Borromean windows of AAAAB and its parts, in hollow wells

Particles move in the three-dimensional continuum at zero total momentum, with H = Σkᵢpᵢ² + gΣxᵢⱼ v(rᵢⱼ), p = −i∇ and v(r) = −r exp(−r). Here k = ħ²/2m is 1/4 for A and 1 for B, and x is 0.2 for AA and 1 for AB. Like particles are bosons. For AAA, AAB, AAAA, AAAB and AAAAB, numbered as written, bound the critical g above which H has negative spectrum. Which can be bound while none of their parts is?

Bounds are rounded outwards (lower ones down, upper ones up), which can only narrow a proved window. The table's ratios come from the printed bounds, and are also rounded outwards.

Counting nodes at zero energy shows that p² + gv first binds at g₀ ∈ [0.67668, 0.67669]. So a pair binds at g₀(kᵢ + kⱼ)/x, which is in [1.6917, 1.6918] for AA and [0.8458, 0.8459] for AB.
If the kinetic energy T is at least Σaᵢⱼpᵢⱼ², with each pᵢⱼ conjugate to rᵢⱼ, then H ≥ 0 for g ≤ g₀ min(a/x). The naive shares (kᵢ + kⱼ)/(number of bodies − 1) drop each pair's overall motion, and Hall and Post's (kᵢ + kⱼ)(mᵢ + mⱼ)/Σm do not. Better still, take a simplex with squared edges Dᵢⱼ, put (Dⱼₗ − Dᵢₗ)/2Dᵢⱼ of each spectator's pₗ into pᵢⱼ, match T whenever pᵢ = −pⱼ and the rest vanish, and tune D until a is nearly proportional to x. Shares and their equations are exact rationals, used unrounded, and decimals of a/x are rounded down. In the other direction, a trial state has negative energy above g = ⟨T⟩/⟨−Σxv⟩.

AAA. For AA, the naive a/x = 5/4 gives 0.8458, and Hall and Post's 5/3 gives 1.1278. A Gaussian with ⟨r²⟩ ≈ 32.5 has ⟨T⟩ ≤ 0.06931 and ⟨Σxv⟩ ≤ −0.04171, so its energy is negative from g = 1.6618.

AAB. For AA and AB, the naive a/x = (5/4, 5/8) gives 0.4229, and Hall and Post's (20/9, 25/36) gives 0.4699. Edges D₁₂ = 21 and D₁₃ = 25 give p₁₂ = (p₁ − p₂)/2 and p₁₃ = (p₁ − p₃)/2 + (2/25)p₂. Matching needs
a₁₂ + 0.3528 a₁₃ = 0.5
(1/4) a₁₂ + 1.3364 a₁₃ = 1.25
so T ≈ 0.1820 p₁₂² + 0.9013 (p₁₃² + p₂₃²). Now a/x ≥ (0.9101, 0.9012), and nothing binds up to 0.6098. A Gaussian with ⟨r²⟩ ≈ (28.1, 33.0) has ⟨T⟩ ≤ 0.1374 and ⟨Σxv⟩ ≤ −0.1526, so its energy is negative from g = 0.9004.

AAAA. For AA, the naive a/x = 5/6 gives 0.5639, and Hall and Post's 5/4 gives 0.8458. A Gaussian with ⟨r²⟩ ≈ 32.5 has ⟨T⟩ ≤ 0.1040 and ⟨Σxv⟩ ≤ −0.08343, so its energy is negative from g = 1.2466.

AAAB. For AA and AB, the naive a/x = (5/6, 5/12) gives 0.2819, and Hall and Post's (20/13, 0.4807) gives 0.3252. Edges D₁₂ = 15 and D₁₄ = 17 give p₁₂ = (p₁ − p₂)/2 and p₁₄ = (p₁ − p₄)/2 + (1/17)(p₂ + p₃). Matching needs
(3/2) a₁₂ + 0.3893 a₁₄ ≈ 0.5
(1/2) a₁₂ + 1.6246 a₁₄ ≈ 1.25
so T ≈ 0.1453 (p₁₂² + p₁₃² + p₂₃²) + 0.7247 (p₁₄² + p₂₄² + p₃₄²). Now a/x ≥ (0.7262, 0.7247), and nothing binds up to 0.4903. A Gaussian with ⟨r²⟩ ≈ (29.5, 33.2) has ⟨T⟩ ≤ 0.1807 and ⟨Σxv⟩ ≤ −0.2499, so its energy is negative from g = 0.7231.

AAAAB. For AA and AB, the naive a/x = (5/8, 5/16) gives 0.2114, and Hall and Post's (20/17, 0.3676) gives 0.2487. Edges D₁₂ = 30 and D₁₅ = 33 give p₁₂ = (p₁ − p₂)/2 and p₁₅ = (p₁ − p₅)/2 + (1/22)(p₂ + p₃ + p₄). Matching needs
2 a₁₂ + 0.4132 a₁₅ ≈ 0.5
(3/4) a₁₂ + 1.8926 a₁₅ ≈ 1.25
so T ≈ 0.1237 (p₁₂² + p₁₃² + p₁₄² + p₂₃² + p₂₄² + p₃₄²) + 0.6115 (p₁₅² + p₂₅² + p₃₅² + p₄₅²). Now a/x ≥ (0.6183, 0.6114), and nothing binds up to 0.4137. A Gaussian with ⟨r²⟩ ≈ (30.4, 33.2) has ⟨T⟩ ≤ 0.2208 and ⟨Σxv⟩ ≤ −0.3611, so its energy is negative from g = 0.6115.

Sums of correlated Gaussians (their number and time in brackets) give upper bounds. The last column is the critical g relative to the g at which one of the cluster's pairs first binds, so it is at most 1.
cluster | critical g ≥ | ≤, small basis | ≤, large basis | ratio
AAA | 1.1278 | 1.3479 (8, 0.3 s) | 1.3463 (32, 4.1 s) | [0.666, 0.796]
AAB | 0.6098 | 0.7274 (8, 0.2 s) | 0.7244 (32, 1.6 s) | [0.720, 0.857]
AAAA | 0.8458 | 1.0738 (6, 1.2 s) | 1.0723 (28, 27 s) | [0.499, 0.634]
AAAB | 0.4903 | 0.6200 (6, 0.3 s) | 0.6170 (28, 7.4 s) | [0.579, 0.730]
AAAAB | 0.4137 | 0.5392 (6, 2.2 s) | 0.5377 (28, 49 s) | [0.489, 0.636]
AAA is bound with no bound part for 1.3463 < g ≤ 1.6917. AAB is bound with no bound part for 0.7244 < g ≤ 0.8458. AAAA is bound with no bound part for 1.0723 < g ≤ 1.1278. AAAB has negative spectrum before any pair does, but AAB is only excluded up to 0.6098, so which of them binds first is undecided. AAAAB has negative spectrum before any pair does, but AAAB is only excluded up to 0.4903, so which of them binds first is undecided.